Anticommuting sets for an Ising model with Dzyaloshinskii–Moriya terms on a tree of six sites

Each site has a spin ½ with Pauli matrices X, Y, Z, and a string is a product of these. Enclose the lowest eigenvalue E₀ of
  (a) H = 2Z₁Z₂ + 2Z₂Z₃ + 2Z₃Z₄ + 2Z₃Z₅ + 2Z₅Z₆ + X₁Z₂ − Z₁X₂ + 2X₂Z₃ − 2Z₂X₃ + 2X₃Z₄ − 2Z₃X₄ + 2X₃Z₅ − 2Z₃X₅ + X₅Z₆ − Z₅X₆
  (b) H = −2Z₁Z₂ − 2Z₂Z₃ − 2Z₃Z₄ − 2Z₃Z₅ − 2Z₅Z₆ + X₁Z₂ − Z₁X₂ + X₂Z₃ − Z₂X₃ + X₃Z₄ − Z₃X₄ + X₃Z₅ − Z₃X₅ + X₅Z₆ − Z₅X₆

Bounds are rounded outwards (lower ones down, upper ones up). Percentages come from the rounded numbers as printed.

(a) Giving each term its own lowest eigenvalue, E₀ ≥ −26. These terms anticommute:
  Z₁Z₂ with X₁Z₂, Z₁X₂, X₂Z₃
  Z₂Z₃ with Z₁X₂, X₂Z₃, Z₂X₃, X₃Z₄, X₃Z₅
  Z₃Z₄ with Z₂X₃, X₃Z₄, Z₃X₄, X₃Z₅
  Z₃Z₅ with Z₂X₃, X₃Z₄, X₃Z₅, Z₃X₅, X₅Z₆
  Z₅Z₆ with Z₃X₅, X₅Z₆, Z₅X₆
  X₁Z₂ with X₂Z₃
  Z₁X₂ with Z₂X₃
  X₂Z₃ with X₃Z₄, X₃Z₅
  Z₂X₃ with Z₃X₄, Z₃X₅
  X₃Z₄ with Z₃X₅
  Z₃X₄ with X₃Z₅
  X₃Z₅ with X₅Z₆
  Z₃X₅ with Z₅X₆
A sum Σ aP of mutually anticommuting strings squares to Σ a², so it is at least −√(Σ a²). Splitting the terms into such groups,
  X₁Z₂ + 2Z₁Z₂ ≥ −√(1 + 4) = −√5
  −2Z₂X₃ − 2Z₃X₄ + 2Z₃Z₄ ≥ −√(4 + 4 + 4) = −2√3
  2X₂Z₃ + 2Z₂Z₃ + 2X₃Z₄ ≥ −√(4 + 4 + 4) = −2√3
  −2Z₃X₅ − Z₅X₆ + 2Z₅Z₆ ≥ −√(4 + 1 + 4) = −3
  2X₃Z₅ + 2Z₃Z₅ + X₅Z₆ ≥ −√(4 + 4 + 1) = −3
  −Z₁X₂ ≥ −1
and E₀ ≥ −7 − 4√3 − √5 ≥ −16.1643.

Putting a = ⟨P⟩ gives Σ⟨P⟩² ≤ 1 on any such set. These inequalities can be added with weights, even where the sets overlap. The weighted sets
  3 × {Z₁Z₂, X₁Z₂, X₂Z₃}
  2 × {Z₂Z₃, Z₁X₂, Z₂X₃}
  2 × {Z₂Z₃, X₂Z₃, X₃Z₄}
  2 × {Z₃Z₄, Z₂X₃, Z₃X₄}
  2 × {Z₃Z₄, Z₃X₄, X₃Z₅}
  2 × {Z₃Z₅, X₃Z₄, Z₃X₅}
  2 × {Z₃Z₅, X₃Z₅, X₅Z₆}
  3 × {Z₅Z₆, Z₃X₅, Z₅X₆}
add up to 3⟨Z₁Z₂⟩² + 4⟨Z₂Z₃⟩² + 4⟨Z₃Z₄⟩² + 4⟨Z₃Z₅⟩² + 3⟨Z₅Z₆⟩² + 3⟨X₁Z₂⟩² + 2⟨Z₁X₂⟩² + 5⟨X₂Z₃⟩² + 4⟨Z₂X₃⟩² + 4⟨X₃Z₄⟩² + 4⟨Z₃X₄⟩² + 4⟨X₃Z₅⟩² + 5⟨Z₃X₅⟩² + 2⟨X₅Z₆⟩² + 3⟨Z₅X₆⟩² ≤ 18. By Cauchy–Schwarz, with each squared coupling divided by its coefficient in that sum,
  ⟨H⟩² ≤ 18·(4/3 + 4/4 + 4/4 + 4/4 + 4/3 + 1/3 + 1/2 + 4/5 + 4/4 + 4/4 + 4/4 + 4/4 + 4/5 + 1/2 + 1/3) = 1164/5,
so E₀ ≥ −15.2578.

For an upper bound, take these blocks side by side (unnormalized, with Z = 1 on ↑):
  5|↑⟩ + |↓⟩ on site 1, with ⟨X₁⟩ = 5/13, ⟨Z₁⟩ = 12/13
  3|↑↓↑⟩ − |↑↓↓⟩ − 4|↓↑↑⟩ − |↓↑↓⟩ + 6|↓↓↑⟩ − |↓↓↓⟩ on sites 2, 3 and 4, with ⟨X₂⟩ = 19/32, ⟨Z₂⟩ = −11/16, ⟨X₃⟩ = −23/32, ⟨Z₃⟩ = −15/32, ⟨X₂Z₃⟩ = −19/32, ⟨Z₂X₃⟩ = 23/32, ⟨Z₂Z₃⟩ = 5/32, ⟨X₃Z₄⟩ = −25/32, ⟨Z₃X₄⟩ = 13/32, ⟨Z₃Z₄⟩ = −7/16
  2|↑↑⟩ + 6|↑↓⟩ − |↓↑⟩ on sites 5 and 6, with ⟨X₅⟩ = ⟨X₅Z₆⟩ = −4/41, ⟨Z₅⟩ = 39/41, ⟨Z₅X₆⟩ = 24/41, ⟨Z₅Z₆⟩ = −33/41
A term's mean is the product of its parts' means in the blocks. This gives ⟨H⟩ = 2·(12/13)·(−11/16) + 2·(5/32) + 2·(−7/16) + 2·(−15/32)·(39/41) + 2·(−33/41) + (5/13)·(−11/16) − (12/13)·(19/32) + 2·(−19/32) − 2·(23/32) + 2·(−25/32) − 2·(13/32) + 2·(−23/32)·(39/41) − 2·(−15/32)·(−4/41) − 4/41 − 24/41 ≤ −12.2875.

Hence −15.2578 ≤ E₀ ≤ −12.2875, a gap of 24% of the trial energy's depth below the spectrum's mean (at 0). Numerically (uncertified) E₀ ≈ −13.0096, so the lower bound has 76% of the slack. In the numerical ground state the sets have Σ⟨P⟩² ≈ 0.92, 0.60, 0.71, 0.74, 0.84, 0.80, 0.62, 0.97. Equality in the bound would need, among other things, ⟨Z₂Z₃⟩ ≈ −0.59, ⟨Z₁Z₂⟩ ≈ −0.79 and ⟨Z₂X₃⟩ ≈ 0.59, where that state has −0.19, −0.60 and 0.42.

(b) Term by term, E₀ ≥ −20. Grouping the terms,
  X₁Z₂ − 2Z₁Z₂ ≥ −√(1 + 4) = −√5
  −Z₂X₃ − Z₃X₄ − 2Z₃Z₄ ≥ −√(1 + 1 + 4) = −√6
  X₂Z₃ − 2Z₂Z₃ + X₃Z₄ ≥ −√(1 + 4 + 1) = −√6
  −Z₃X₅ − Z₅X₆ − 2Z₅Z₆ ≥ −√(1 + 1 + 4) = −√6
  X₃Z₅ − 2Z₃Z₅ + X₅Z₆ ≥ −√(1 + 4 + 1) = −√6
  −Z₁X₂ ≥ −1
and E₀ ≥ −1 − √5 − 4√6 ≥ −13.0341.

The weighted sets
  6 × {Z₁Z₂, X₁Z₂, X₂Z₃}
  5 × {Z₂Z₃, Z₁X₂, Z₂X₃}
  2 × {Z₂Z₃, X₂Z₃, X₃Z₄}
  3 × {Z₃Z₄, Z₂X₃, Z₃X₄}
  3 × {Z₃Z₄, Z₃X₄, X₃Z₅}
  2 × {Z₃Z₅, X₃Z₄, Z₃X₅}
  5 × {Z₃Z₅, X₃Z₅, X₅Z₆}
  6 × {Z₅Z₆, Z₃X₅, Z₅X₆}
add up to 6⟨Z₁Z₂⟩² + 7⟨Z₂Z₃⟩² + 6⟨Z₃Z₄⟩² + 7⟨Z₃Z₅⟩² + 6⟨Z₅Z₆⟩² + 6⟨X₁Z₂⟩² + 5⟨Z₁X₂⟩² + 8⟨X₂Z₃⟩² + 8⟨Z₂X₃⟩² + 4⟨X₃Z₄⟩² + 6⟨Z₃X₄⟩² + 8⟨X₃Z₅⟩² + 8⟨Z₃X₅⟩² + 5⟨X₅Z₆⟩² + 6⟨Z₅X₆⟩² ≤ 32. By Cauchy–Schwarz,
  ⟨H⟩² ≤ 32·(4/6 + 4/7 + 4/6 + 4/7 + 4/6 + 1/6 + 1/5 + 1/8 + 1/8 + 1/4 + 1/6 + 1/8 + 1/8 + 1/5 + 1/6) = 5368/35,
so E₀ ≥ −12.3844.

For an upper bound, take these blocks side by side:
  |↑↑⟩ + 2|↑↓⟩ + 6|↓↓⟩ on sites 1 and 2, with ⟨X₂⟩ = ⟨Z₁X₂⟩ = 4/41, ⟨Z₂⟩ = −39/41, ⟨X₁Z₂⟩ = −24/41, ⟨Z₁Z₂⟩ = 33/41
  |↑↓⟩ − 2|↓↑⟩ + 7|↓↓⟩ on sites 3 and 4, with ⟨X₃⟩ = 7/27, ⟨Z₃⟩ = −26/27, ⟨X₃Z₄⟩ = −7/27, ⟨Z₃X₄⟩ = 14/27, ⟨Z₃Z₄⟩ = 22/27
  |↑↑⟩ − 2|↓↑⟩ + 6|↓↓⟩ on sites 5 and 6, with ⟨X₅⟩ = ⟨X₅Z₆⟩ = −4/41, ⟨Z₅⟩ = −39/41, ⟨Z₅X₆⟩ = 24/41, ⟨Z₅Z₆⟩ = 33/41
This gives ⟨H⟩ = −2·(33/41) − 2·(−39/41)·(−26/27) − 2·(22/27) − 2·(−26/27)·(−39/41) − 2·(33/41) − 24/41 − 4/41 + (4/41)·(−26/27) − (−39/41)·(7/27) − 7/27 − 14/27 + (7/27)·(−39/41) − (−26/27)·(−4/41) − 4/41 − 24/41 ≤ −10.8446.

Hence −12.3844 ≤ E₀ ≤ −10.8446, a gap of 14% of the trial energy's depth below the spectrum's mean (at 0). Numerically E₀ ≈ −11.0018, so the lower bound has 90% of the slack. In the ground state the sets have Σ⟨P⟩² ≈ 1.00, 0.83, 0.84, 0.96, 0.98, 0.89, 0.88, 1.00. Equality in the bound would need, among other things, ⟨Z₂X₃⟩ ≈ 0.32, ⟨X₃Z₄⟩ ≈ −0.65 and ⟨X₅Z₆⟩ ≈ −0.52, where that state has −0.09, −0.25 and −0.16.